Building the Kantorovich potential of five electrons on 10 sites of a honeycomb lattice

A finite lattice model has five electrons, at most one per site. Along two unit vectors at 60°, the sites are A (4,0), B (5,0), C (2,1), D (3,1), E (3,2), F (4,2), G (1,3), H (2,3), J (0,4), K (2,4):

      A B
   C D
      E F
   G H
  J   K

The gate-screened pair energy 120(1/r − 1/√(r² + 36)) is rounded to w = 100, 50, 41, 27, 22, 17, 16, 13, 10 at squared distances r² = 1, 3, 4, 7, 9, 12, 13, 16, 21. The mean occupations are ρ = A 0.3, B 0.2, C 0.5, D 0.9, E 0.9, F 0.5, G 0.5, H 0.8, J 0.1, K 0.3. A plan is a mixture of configurations (lists of occupied sites) with these means, and V is the least mean repulsion of any plan. No quantum state with these occupations has less.

The pair energies are
    B  C   D   E   F  G   H   J   K
A 100 50 100  50  41 22  27  13  17
B     27  50  41  50 16  22  10  16
C        100  50  27 50  41  27  22
D            100  50 41  50  22  27
E                100 50 100  27  50
F                    27  50  17  41
G                       100 100  50
H                            50 100
J                                41

Given any potential u on the sites, call a configuration's repulsion minus its sum of u its net energy. If c is the lowest of the 252 net energies, averaging gives V ≥ c + Σ u_i ρ_i. Start from u = 0. The lowest configuration is BCFJK, so V ≥ c = 27 + 50 + 10 + 16 + 27 + 27 + 22 + 17 + 41 + 41 = 278.

If every lowest configuration has at most k electrons in a set S, but ρ(S) > k, raising u on S by δ gains δ(ρ(S) − k), until a fuller configuration ties. Each step scans many sets for an S with a large gain. It lists the configurations that are lowest, then one that ties with them soonest and its present net energy. A site written twice counts double, and is raised by 2δ.
1. S = DEFGH has ρ = 3.6 but gets 1 from BCFJK. BCFHJ has 2 there, at 321, so δ = 43. Now u = (0, 0, 0, 43, 43, 43, 43, 43, 0, 0), c = 235, V ≥ 389.8.
2. S = CDEH has ρ = 3.1 but gets at most 2 from BCFHJ, BCFJK. CDFHJ has 3 there, at 434 − 43 − 43 − 43 = 305, so δ = 70. Now u = (0, 0, 70, 113, 113, 43, 43, 113, 0, 0), c = 95, V ≥ 466.8.
3. S = ADEGHK has ρ = 3.7 but gets at most 2 from BCFHJ, CDFHJ. BDEHJ has 3 there, at 472 − 113 − 113 − 113 = 133, so δ = 38. Now u = (38, 0, 70, 151, 151, 43, 81, 151, 0, 38), c = 19, V ≥ 531.4.
4. S = EF has ρ = 1.4 but gets 1 from BDEHJ, CDFHJ. DEFHJ has 2 there, at 566 − 151 − 151 − 43 − 151 = 70, so δ = 51. Now u = (38, 0, 70, 151, 202, 94, 81, 151, 0, 38), c = −32, V ≥ 551.8.
5. S = CDEGH has ρ = 3.6 but gets 3 from BDEHJ, CDFHJ, DEFHJ. BDEGH has 4 there, at 570 − 151 − 202 − 81 − 151 = −15, so δ = 17. Now u = (38, 0, 87, 168, 219, 94, 98, 168, 0, 38), c = −83, V ≥ 562.
6. S = ADHK has ρ = 2.3 but gets 2 from BDEGH, BDEHJ, CDFHJ, DEFHJ. ADFGH has 3 there, at 508 − 38 − 168 − 94 − 98 − 168 = −58, so δ = 25. Now u = (63, 0, 87, 193, 219, 94, 98, 193, 0, 63), c = −133, V ≥ 569.5.
7. S = ABCDEFHK has ρ = 4.4 but gets 4 from ADFGH, BDEGH, BDEHJ, CDFHJ, DEFHJ. CDFHK has 5 there, at 508 − 87 − 193 − 94 − 193 − 63 = −122, so δ = 11. Now u = (74, 11, 98, 204, 230, 105, 98, 204, 0, 74), c = −177, V ≥ 573.9.
8. S = CDE has ρ = 2.3 but gets at most 2 from ADFGH, BDEGH, BDEHJ, CDFHJ, CDFHK, DEFHJ. CDEFH has 3 there, at 668 − 98 − 204 − 230 − 105 − 204 = −173, so δ = 4. Now u = (74, 11, 102, 208, 234, 105, 98, 204, 0, 74), c = −185, V ≥ 575.1.
9. S = ACDEGHJK has ρ = 4.3 but gets 4 from BDEGH, BDEHJ, CDEFH, CDFHJ, CDFHK, DEFHJ. CDEHK has 5 there, at 640 − 102 − 208 − 234 − 204 − 74 = −182, so δ = 3. Now u = (77, 11, 105, 211, 237, 105, 101, 207, 3, 77), c = −197, V ≥ 576.
10. S = A has ρ = 0.3 but gets none from BDEGH, BDEHJ, CDEFH, CDEHK, CDFHJ, CDFHK, DEFHJ. ACEHK has 1 there, at 507 − 77 − 105 − 237 − 207 − 77 = −196, so δ = 1. Now u = (78, 11, 105, 211, 237, 105, 101, 207, 3, 77), c = −197, V ≥ 576.3.
11. S = AFGH has ρ = 2.1 but gets at most 2 from ACEHK, ADEGK, ADEHJ, BDEGH, BDEHJ, CDEFH, CDEHK, CDFHJ, CDFHK, DEFHJ. ACEFH has 3 there, at 536 − 78 − 105 − 237 − 105 − 207 = −196, so δ = 1. Now u = (79, 11, 105, 211, 237, 106, 102, 208, 3, 77), c = −199, V ≥ 576.4.
12. S = CEFGGHJK has ρ = 4.1 but gets at most 4 from ACEFH, ACEHK, ADEGK, ADEHJ, BDEGH, CDEFH, CDFHJ, CDFHK, DEFHJ. DEFGK has 5 there, at 536 − 211 − 237 − 106 − 102 − 77 = −197, so δ = 2. Now u = (79, 11, 107, 211, 239, 108, 106, 210, 5, 79), c = −207, V ≥ 576.6.
13. S = ACDEFGGHHJK has ρ = 6.1 but gets 6 from ACEFH, ACEHK, ADEGK, BDEGH, CDEFH, CDFHJ, CDFHK, DEFGK, DEFHJ. ADFGH has 7 there, at 508 − 79 − 211 − 108 − 106 − 210 = −206, so δ = 1. Now u = (80, 11, 108, 212, 240, 109, 108, 212, 6, 80), c = −213, V ≥ 576.7.

The lowest configurations can now be mixed into ρ, and such a plan attains the bound:
probability | configuration | repulsion | sum of u
0.3 | CDEFH | 100 + 50 + 27 + 41 + 100 + 50 + 50 + 100 + 100 + 50 = 668 | 881
0.2 | ADEGK | 100 + 50 + 22 + 17 + 100 + 41 + 27 + 50 + 50 + 50 = 507 | 720
0.2 | BDEGH | 50 + 41 + 16 + 22 + 100 + 41 + 50 + 50 + 100 + 100 = 570 | 783
0.1 | ACEHK | 50 + 50 + 27 + 17 + 50 + 41 + 22 + 100 + 50 + 100 = 507 | 720
0.1 | CDFGH | 100 + 27 + 50 + 41 + 50 + 41 + 50 + 27 + 50 + 100 = 536 | 749
0.1 | DEFHJ | 100 + 50 + 50 + 22 + 100 + 100 + 27 + 50 + 17 + 50 = 566 | 779
Hence V = 0.3·668 + 0.2·507 + 0.2·570 + 0.1·507 + 0.1·536 + 0.1·566 = 576.7, which is 71.44 below the mean field, Σ_{i<j} w_ij ρ_i ρ_j = 648.14. Relative to that 71.44, the gap was 418% initially, 63% after step 3, 3.9% after step 7, 0.56% after step 10 and 0.14% after step 12.

An error in the potential leaves the bound valid, at this price:
change | a lowest configuration | change in c | change in Σ u_i ρ_i | loss
u_D + 5 | ADEGK | −5 | 4.5 | 0.5
u_D − 5 | ACEFH | 0 | −4.5 | 4.5
u_H + 5 | ACEFH | −5 | 4 | 1
u_H − 5 | ADEGK | 0 | −4 | 4
u_F + 5 | ACEFH | −5 | 2.5 | 2.5
u_F − 5 | ACEHK | 0 | −2.5 | 2.5
u_A + 5 | ACEFH | −5 | 1.5 | 3.5
u_A − 5 | BDEGH | 0 | −1.5 | 1.5